Partition function of an Ising spin glass on a prism over a 7-gon

Spins σ = ±1 on sites a to n have H = −ΣJσσ′ over 21 bonds.
J = 1: ab, ag, ah, bc, bi, cj, ef, fm, gn, hn, ij, kl, lm
J = −1: cd, de, dk, el, fg, hi, jk, mn
Bound ln Z at kT = 2.

Bounds are rounded outwards (lower ones down, upper ones up), and the gaps between them come from the printed numbers.

As a trial state, keep only the tree ab, ag, bc, cd, cj, de, fm, gn, hn, ij, kl, lm, mn. Correlations multiply along it, with t = tanh(1/2) = 0.4621, so the other bonds' J⟨σσ⟩ are: ah via gn, t³; bi via cj, t³; dk via cbagnml, −t⁸; ef via dcbagnm, −t⁸; el via dcbagnm, t⁸; fg via mn, t³; hi via ngabcj, −t⁷; jk via cbagnml, t⁸. Gibbs–Bogoliubov adds (3t³ − t⁷)/T to 14 ln 2 + 13 ln cosh(1/2), so ln Z ≥ 11.411. Retuning the tree's correlations gives 11.484, with gn moving most, to 0.69.

If a random tree contains each bond with probability ρ, then H is the mean of tree models with couplings J/ρ, and convexity bounds ln Z from above. With the two trees
ab, ag, ah, bc, cd, cj, ef, el, fg, gn, hi, jk, mn
ab, bi, cd, cj, de, dk, fm, gn, hn, ij, kl, lm, mn
equally likely, ln Z ≤ 14 ln 2 + 5 ln cosh(1/2) + 8 ln cosh(1) ≤ 13.775. Over all 35,287 spanning trees, ρ is the effective resistance: 41/71 on ah, bi, cj, dk, el, fm, gn; 318/497 on ab, ag, bc, cd, de, ef, fg, hi, hn, ij, jk, kl, lm, mn. That gives 13.556.

Any n sites can hold Σρ ≤ n − 1, and within that limit the best ρ evens out |J|/ρ. The densest part is the whole graph, with Σ|J| = 21 for 13 tree bonds. So ln Z ≤ 14 ln 2 + 13 ln cosh(21/26) ≤ 13.551, whatever the signs.

Splitting Z by the relative signs of some spins merges them into one, which feels the sum of their fields. Each line bounds one branch's ln Z with its own best ρ, after any constant ΣJσσ′/T among the merged spins.
a = i: field 2b + g + j; 13 ln 2 + ln cosh(1) + 10 ln cosh(4/5) + ln cosh(1/2) ≤ 12.4724
a = −i: field g + 2h − j; 13 ln 2 + ln cosh(1) + 10 ln cosh(4/5) + ln cosh(1/2) ≤ 12.4724
a = i = c: field 3b − d + g + 2j; 12 ln 2 + ln cosh(3/2) + ln cosh(1) + 8 ln cosh(13/16) + ln cosh(1/2) ≤ 12.120
a = i = −c: field b + d + g; 12 ln 2 + 8 ln cosh(3/4) + 3 ln cosh(1/2) ≤ 10.745
a = −i = c: field b − d + g + 2h; 12 ln 2 + ln cosh(1) + 8 ln cosh(13/16) + 2 ln cosh(1/2) ≤ 11.385
a = −i = −c: field −b + d + g + 2h − 2j; 12 ln 2 + 2 ln cosh(1) + 8 ln cosh(7/8) + ln cosh(1/2) ≤ 12.043
a = i = c = k: field 3b − 2d + g + j + l; 11 ln 2 + ln cosh(3/2) + ln cosh(1) + 6 ln cosh(5/6) + 2 ln cosh(1/2) ≤ 11.034
a = i = c = −k: field 3b + g + 3j − l; 11 ln 2 + 2 ln cosh(3/2) + 6 ln cosh(3/4) + 2 ln cosh(1/2) ≤ 11.126
a = i = −c = k: field b + g − j + l; 11 ln 2 + 6 ln cosh(3/4) + 4 ln cosh(1/2) ≤ 9.655
a = i = −c = −k: field b + 2d + g + j − l; 11 ln 2 + ln cosh(1) + 6 ln cosh(5/6) + 3 ln cosh(1/2) ≤ 10.298
a = −i = c = k: field b − 2d + g + 2h − j + l; 11 ln 2 + 2 ln cosh(1) + 6 ln cosh(11/12) + 2 ln cosh(1/2) ≤ 10.964
a = −i = c = −k: field b + g + 2h + j − l; 11 ln 2 + ln cosh(1) + 6 ln cosh(5/6) + 3 ln cosh(1/2) ≤ 10.298
a = −i = −c = k: field −b + g + 2h − 3j + l; 11 ln 2 + ln cosh(3/2) + ln cosh(1) + 6 ln cosh(5/6) + 2 ln cosh(1/2) ≤ 11.034
a = −i = −c = −k: field −b + 2d + g + 2h − j − l; 11 ln 2 + 2 ln cosh(1) + 6 ln cosh(11/12) + 2 ln cosh(1/2) ≤ 10.964
The table sums Z over these branches and those of further splits, giving each its own retuned tree for the lower bound. The spins are picked greedily for the upper bound, in an untimed search. Gaps are relative to ln Z − 14 ln 2, which by enumeration is 2.456.
spins merged | ln Z ≥ | ln Z ≤ | gap | time
ai | 11.641 | 13.166 | 62% | 0.1 s
aic | 11.750 | 13.098 | 55% | 0.2 s
aick | 11.864 | 12.854 | 40% | 0.4 s
aicke | 11.998 | 12.677 | 28% | 0.5 s
aickeg | 12.090 | 12.458 | 15% | 0.8 s
aickegm | 12.155 | 12.226 | 2.9% | 0.5 s
aickegmh | 12.160 | 12.161 | 0.041% | 0.3 s

Of seven rings of 4 bonds, abih, cdkj, delk and efml are frustrated. Enumeration gives the levels −15 (×8), −13 (×48), −11 (×162), −9 (×426), … and ln Z = 12.160. Bethe's choice ρ = 1 gives 12.226, which the bounds already show to be too high. At other temperatures, without branching, ln Z is bounded as follows.
T | tree ≥ | exact | reweighted ≤
8 | 9.80 | 9.87 | 9.97
4 | 10.11 | 10.35 | 10.74
1 | 17.17 | 17.94 | 22.20
1/2 | 31.51 | 32.19 | 42.72